Exactly solvable pieces for the SU(3) Heisenberg model on a bond-depleted square lattice, J = (1/2, 1, 1, 1/2)

SU(3) spins, each with three colours, sit on an infinite square lattice with 1/6 of its bonds removed. Its 2D cell has six sites (A1, A2, B1, B2, C1, C2), and B2(1,0) is B2 shifted by (1,0) cells. Each cell's ten bonds form four symmetry classes:
class 1, J₁ = 1/2: B1–B2, B1–B2(1,0) (making chains)
class 2, J₂ = 1: A1–C2, A1–C2(1,0), A2–C1, A2–C1(−1,0) (making chains)
class 3, J₃ = 1: A1–C1, A2–C2 (making dimers)
class 4, J₄ = 1/2: A1–B1, A2–B2(0,−1) (making dimers)
H = Σ J Pᵢⱼ counts each bond once, and Pᵢⱼ swaps two sites' colours. Bound the ground-state energy per site, e.

Decimal bounds are rounded outwards (lower ones down, upper ones up). Gaps and percentages come from the printed numbers.

Let pₖ be the mean of ⟨P⟩ over class k. The classes have 1/3, 2/3, 1/3 and 1/3 bonds per site, so e = (1/6)p₁ + (2/3)p₂ + (1/3)p₃ + (1/6)p₄. An operator inequality on a small piece, averaged over its symmetry copies, constrains p₁, p₂, p₃ and p₄ in any state. Minimizing e under such constraints gives a lower bound. A piece's sites are numbered as listed. The sum C of all swaps within a set equals Σ (column − row) over the boxes of its Young diagram, which has at most three rows, and subsets' diagrams combine by the Littlewood–Richardson rule. Diagrams are given by row lengths, in the order of the C terms.

Single bonds allow −1 ≤ p₁, p₂, p₃, p₄ ≤ 1, so e ≥ −4/3, with the optimum p = (−1, −1, −1, −1).

Stars.
(a) On the three-arm star {A1, C1, C2, C2(1,0)}, P₁₂+P₁₃+P₁₄ = C(1…4) − C(2…4) has minimum −2, at [2,1,1] [2,1] (C = −2, 0), and next −1, at [3,1] [3] (C = 2, 3). Its bonds 1–3, 1–4 (class 2) and 1–2 (class 3) give 2p₂ + p₃ ≥ −2, which the last optimum's −3 violates.
(b) The three-arm star {B1, A1, B2, B2(1,0)} has the levels of (a). Its bonds 1–3, 1–4 (class 1) and 1–2 (class 4) give 2p₁ + p₄ ≥ −2, which the last optimum's −3 violates.
(c) On the four-arm star {A1, B1, C1, C2, C2(1,0)}, P₁₂+P₁₃+P₁₄+P₁₅ = C(1…5) − C(2…5) has minimum −2, at [2,2,1] [2,2] (C = −2, 0) and [3,1,1] [3,1] (C = 0, 2), and next −1, at [4,1] [4] (C = 5, 6). Its bonds 1–4, 1–5 (class 2), 1–3 (class 3) and 1–2 (class 4) give 2p₂ + p₃ + p₄ ≥ −2, which the last optimum's −4 violates.
By (a), (b) and (c), e = (1/4)(2p₂ + p₃) + (1/12)(2p₁ + p₄) + (1/12)(2p₂ + p₃ + p₄) ≥ −1/2 − 1/6 − 1/6 = −5/6, now at p = (−1, −1/2, −1, 0).

Complete multipartite pieces.
(d) On the square {A1, A2, C1, C2} (opposite corners first), P₁₃+P₁₄+P₂₃+P₂₄ = C(1…4) − C(3,4) − C(1,2) has minimum −2, at [2,1,1] [2] [1,1] (C = −2, 1, −1) and [2,2] [2] [2] (C = 0, 1, 1), up to swapping like groups of sites, and next 0, for example at [2,1,1] [1,1] [1,1] (C = −2, −1, −1). Its bonds 1–4, 2–3 (class 2) and 1–3, 2–4 (class 3) give 2p₂ + 2p₃ ≥ −2, which the last optimum's −3 violates.
They gain nothing, as p = (−1, −1, 0, 0) has the same energy and satisfies the earlier ones and the one inequality kept for these pieces.

Trial states give upper bounds.
A group of n sites, antisymmetrized in n colours, has P = −1 inside. Between groups of n and m sites with s colours in common, ⟨P⟩ = s/(nm).
Colour {A1, C2} with 1,2, {A2, C1} with 1,3, {B1, B2(1,0)} with 1,3, {B2, B1(−1,0)} with 1,2, {A1(1,0), C2(1,0)} with 1,3 and {A2(1,0), C1(1,0)} with 1,2, and repeat by (2,0) and (0,1). Then p₁ = (2 × (−1) + 2 × 1/4)/4 = −3/8, p₂ = (4 × (−1) + 4 × 1/4)/8 = −3/8, p₃ = 1/4 and p₄ = 1/4, so e ≤ −3/16 = −0.1875.
Colour {A1, C2, C2(1,0)} with 1,2,3, {A2, C1, A2(1,0)} with 1,2,3, {B1, B1(1,0), B2(1,0)} with 1,2,3, {B2, B1(−1,0), B2(−1,0)} with 1,2,3, {A1(1,0), C1(1,0), A2(2,0)} with 1,2,3 and {A1(2,0), C1(2,0), C2(2,0)} with 1,2,3, and repeat by (3,0) and (0,1). Then p₁ = (4 × (−1) + 2 × 1/3)/6 = −5/9, p₂ = (6 × (−1) + 6 × 1/3)/12 = −1/3, p₃ = (2 × (−1) + 4 × 1/3)/6 = −1/9 and p₄ = 1/3, so e ≤ −8/27 < −0.2962.
Random colours have e = 4/9, and the second state gains 20/27 on that.

Each row keeps the pieces above it, except in the last column. Gaps run from the exact fractions above to the −8/27 of the second state, relative to that gain.
pieces added | inequalities kept for these pieces (the strongest for each left side) | e ≥ | gap | e ≥ from these and single bonds
single bonds | 8 | −1.3334 | 140% | −1.3334
stars | 11 | −0.8334 | 73% | −0.8334
complete multipartite pieces | 1 | −0.8334 | 73% | −1.0000
The last column also rests on:
  for complete multipartite pieces, e = (1/6)p₁ + (1/3)p₂ + (1/6)p₄ + (1/6)(2p₂ + 2p₃) ≥ −1/6 − 1/3 − 1/6 − 1/3 = −1
Of the inequalities kept in all rows together, eight aren't printed above, as no bound in the table needs them.

So −0.8334 ≤ e ≤ −0.2962. The second state leaves slack 11/9 in (a), 11/9 in (b) and 14/9 in (c). Multiplied by 1/4, 1/12 and 1/12, that is 57%, 19% and 24% of the gap of 29/54. With e ≤ −8/27, the inequalities above force p₂ ≤ 0.431.

With unweighted pieces alone, the bound depends on the number of colours as follows:
colours | inequalities that decide | e ≥
2 | 2p₂ + p₃ ≥ −1 (three-arm star); 2p₁ + p₄ ≥ −1 (three-arm star); 2p₂ + p₃ + p₄ ≥ −1 (four-arm star) | −5/12
3 | 2p₂ + p₃ ≥ −2 (three-arm star); 2p₁ + p₄ ≥ −2 (three-arm star); 2p₂ + p₃ + p₄ ≥ −2 (four-arm star) | −5/6
4 | p₁ ≥ −1 (bond); p₂ ≥ −1 (bond); p₃ ≥ −1 (bond); 2p₂ + p₃ + p₄ ≥ −3 (four-arm star) | −7/6
5, 6 or 8 | p₁ ≥ −1 (bond); p₂ ≥ −1 (bond); p₃ ≥ −1 (bond); p₄ ≥ −1 (bond) | −4/3